Ground-state phase diagram of the Ising model on the honeycomb lattice

The infinite honeycomb lattice consists of the integer points (x, y) with x − y not divisible by 3, with metric R² = x² + xy + y². Each site has a spin σ = ±1, and H = Σ J σᵢσⱼ, counting each pair once, with couplings labelled by symmetry class.

class | R² | example | pairs per site
1 | 1 | (1,0) to (0,1) | 3/2
2 | 3 | (2,0) to (0,1) | 3
4 | 7 | (−2,0) to (0,1) | 3

Bound the ground-state energy per site, E₀, for all real J₁, J₂ and J₄.

With spatial averages C = ⟨σᵢσⱼ⟩, the energy per site is E = (3/2)J₁C₁ + 3J₂C₂ + 3J₄C₄. An inequality that holds in every state of a small cluster can be averaged over all the cluster's symmetry images. That makes it a linear constraint on these moments in any configuration, periodic or not. Below, a, b, c, … are the values on a cluster's sites, in order, and brackets give the classes of their pairs.

On the triangle a (1,0), b (2,0), c (0,1) [ab, ac in class 1; bc in 2], ⟨(b+c−a)²⟩ = 3 − 4C₁ + 2C₂ ≥ 1, as the sum is odd, so L₁ = 1 − 2C₁ + C₂ ≥ 0.
On the triangle a (0,−1), b (1,0), c (2,0) [bc in 1; ab in 2; ac in 4], (a−b+c)² ≥ 1 gives L₂ = 1 − C₁ − C₂ + C₄ ≥ 0.
On (1,0), (3,1), (0,2) [ac in 2; ab, bc in 4], (a−b+c)² ≥ 1 gives L₃ = 1 + C₂ − 2C₄ ≥ 0.
On the sites of L₃, (a+b+c)² ≥ 1 gives L₄ = 1 + C₂ + 2C₄ ≥ 0.
On (2,0), (0,1), (1,2) [all pairs in class 2], (a+b+c)² ≥ 1 gives L₅ = 1 + 3C₂ ≥ 0.
On the sites of L₂, (b+c−a)² ≥ 1 gives L₆ = 1 + C₁ − C₂ − C₄ ≥ 0.
On the sites of L₁, (a+b+c)² ≥ 1 gives L₇ = 1 + 2C₁ + C₂ ≥ 0.
On a (0,−1), b (1,−1), c (−1,0), d (1,0), e (2,0), f (−1,1), g (2,1), k (−2,2), l (0,2), m (1,2), add these lines, whose means follow the arrows:
  −(ab + ac + bd + cf + de + eg + gm + lm) → −8C₁
  af + bc + em + gl − (df + dl + fl) → C₂
  2bl + ae + ak + bg + cl + ef + fm → 8C₄
  km − al → 0, in a further class 5, with R² = 9
  ek − ag → 0, in a further class 6, with R² = 12
  am − gk → 0, in a further class 7, with R² = 13
Over 2¹⁰ states the least sum is −7, so L₈ = 7 − 8C₁ + C₂ + 8C₄ ≥ 0.
On the sites of L₈, add:
  ab + ac + bd + cf + de + eg + gm + lm → 8C₁
  af + bc + em + gl − (df + dl + fl) → C₂
  −(ae + ak + bg + cl + ef + fm) − 2bl → −8C₄
  km − al → 0, in class 5
  ek − ag → 0, in class 6
  gk − am → 0, in class 7
Over 2¹⁰ states the least sum is −7, so L₉ = 7 + 8C₁ + C₂ − 8C₄ ≥ 0.

These enclose a polytope with 12 vertices. As E is linear, its least value at a vertex bounds E₀ from below.

vertex | k with Lₖ = 0 | C₁ | C₂ | C₄ | E
I | 1, 2, 3, 6 | 1 | 1 | 1 | (3J₁ + 6J₂ + 6J₄)/2
II | 2, 4, 6, 7 | −1 | 1 | −1 | (6J₂ − 3J₁ − 6J₄)/2
III | 1, 3, 5 | 1/3 | −1/3 | 1/3 | (J₁ − 2J₂ + 2J₄)/2
IV | 4, 5, 7 | −1/3 | −1/3 | −1/3 | (−J₁ − 2J₂ − 2J₄)/2
V | 2, 4, 8 | 1/3 | 1/9 | −5/9 | (3J₁ + 2J₂ − 10J₄)/6
VI | 3, 6, 9 | −1/3 | 1/9 | 5/9 | (2J₂ + 10J₄ − 3J₁)/6
VII | 1, 4, 5 | 1/3 | −1/3 | −1/3 | (J₁ − 2J₂ − 2J₄)/2
VIII | 3, 5, 7 | −1/3 | −1/3 | 1/3 | (2J₄ − J₁ − 2J₂)/2
IX | 1, 2, 8 | 5/9 | 1/9 | −1/3 | (5J₁ + 2J₂ − 6J₄)/6
X | 6, 7, 9 | −5/9 | 1/9 | 1/3 | (2J₂ + 6J₄ − 5J₁)/6
XI | 1, 4, 8 | 3/7 | −1/7 | −3/7 | (9J₁ − 6J₂ − 18J₄)/14
XII | 3, 7, 9 | −3/7 | −1/7 | 3/7 | (18J₄ − 9J₁ − 6J₂)/14

Periodic structures realize these:
I: σ = +1 everywhere.
II: σ = −1 only where x − y ≡ 2 mod 3 (2-site cell).
III: σ = −1 only where x − y ≡ 1, 2 mod 6 (4-site cell).
IV: σ = −1 only where x + y ≡ 0 mod 2 (4-site cell).
V: σ = −1 only where x − y ≡ 1, 2, 8 mod 9 (6-site cell).
VI: σ = +1 only where x − y ≡ 1, 5 mod 9 (6-site cell).
VII: σ = −1 only where y ≡ 0, 1 mod 4 (8-site cell).
VIII: σ = −1 only where 4x − y ≡ 1, 2, 4, 11 mod 12 (8-site cell).
IX: σ = −1 only where x + y ≡ 0, 1, 2 mod 6 (12-site cell).
X: σ = −1 only at (0,−1), (2,0), (−1,1), (0,1), (1,2), (1,3), with periods (3,−3), (3,3) (12-site cell).
XI: σ = +1 only where 4x − y ≡ 1, 2, 5, 7, 10, 11 mod 21 (14-site √7×√7 cell).
XII: σ = −1 only where 4x − y ≡ 1, 2, 4, 8, 11, 14, 16 mod 21 (14-site √7×√7 cell).

As all 12 are realized, the bound is always exact. A realized vertex is a ground state wherever no adjacent vertex (in brackets) is lower, for example:
VI: 3J₁ + 4J₂ + 2J₄ ≥ 0 (I), J₁ + 2J₄ ≤ 0 (X), 3J₁ + 16J₂ + 8J₄ ≤ 0 (XII).
VII: J₄ ≥ 0 (III), J₁ ≤ 0 (IV), J₁ + 4J₂ ≥ 2J₄ (XI).
VIII: J₁ ≥ 0 (III), J₄ ≤ 0 (IV), 4J₂ + 2J₄ ≥ J₁ (XII).
IX: J₁ + 4J₂ + 6J₄ ≥ 0 (I), J₁ + 2J₄ ≤ 0 (V), 2J₁ + 8J₂ + 3J₄ ≤ 0 (XI).
X: 4J₂ ≥ J₁ + 6J₄ (II), J₁ + 2J₄ ≥ 0 (VI), 2J₁ + 3J₄ ≥ 8J₂ (XII).
XI: 16J₂ ≥ 3J₁ + 8J₄ (V), 2J₄ ≥ J₁ + 4J₂ (VII), 2J₁ + 8J₂ + 3J₄ ≥ 0 (IX).
XII: 3J₁ + 16J₂ + 8J₄ ≥ 0 (VI), J₁ ≥ 4J₂ + 2J₄ (VIII), 8J₂ ≥ 2J₁ + 3J₄ (X).

The last table starts from the box in which each moment has its own range, and admits the Lₖ by cluster size. It counts the region's vertices and those that a structure realizes. The searches whose results were kept took 0.5 s.

inequalities | vertices | realized | relative volume
none | 8 | 2 | 6.49
up to 3 sites | 8 | 6 | 1.002
up to 10 sites | 12 | 12 | 1.000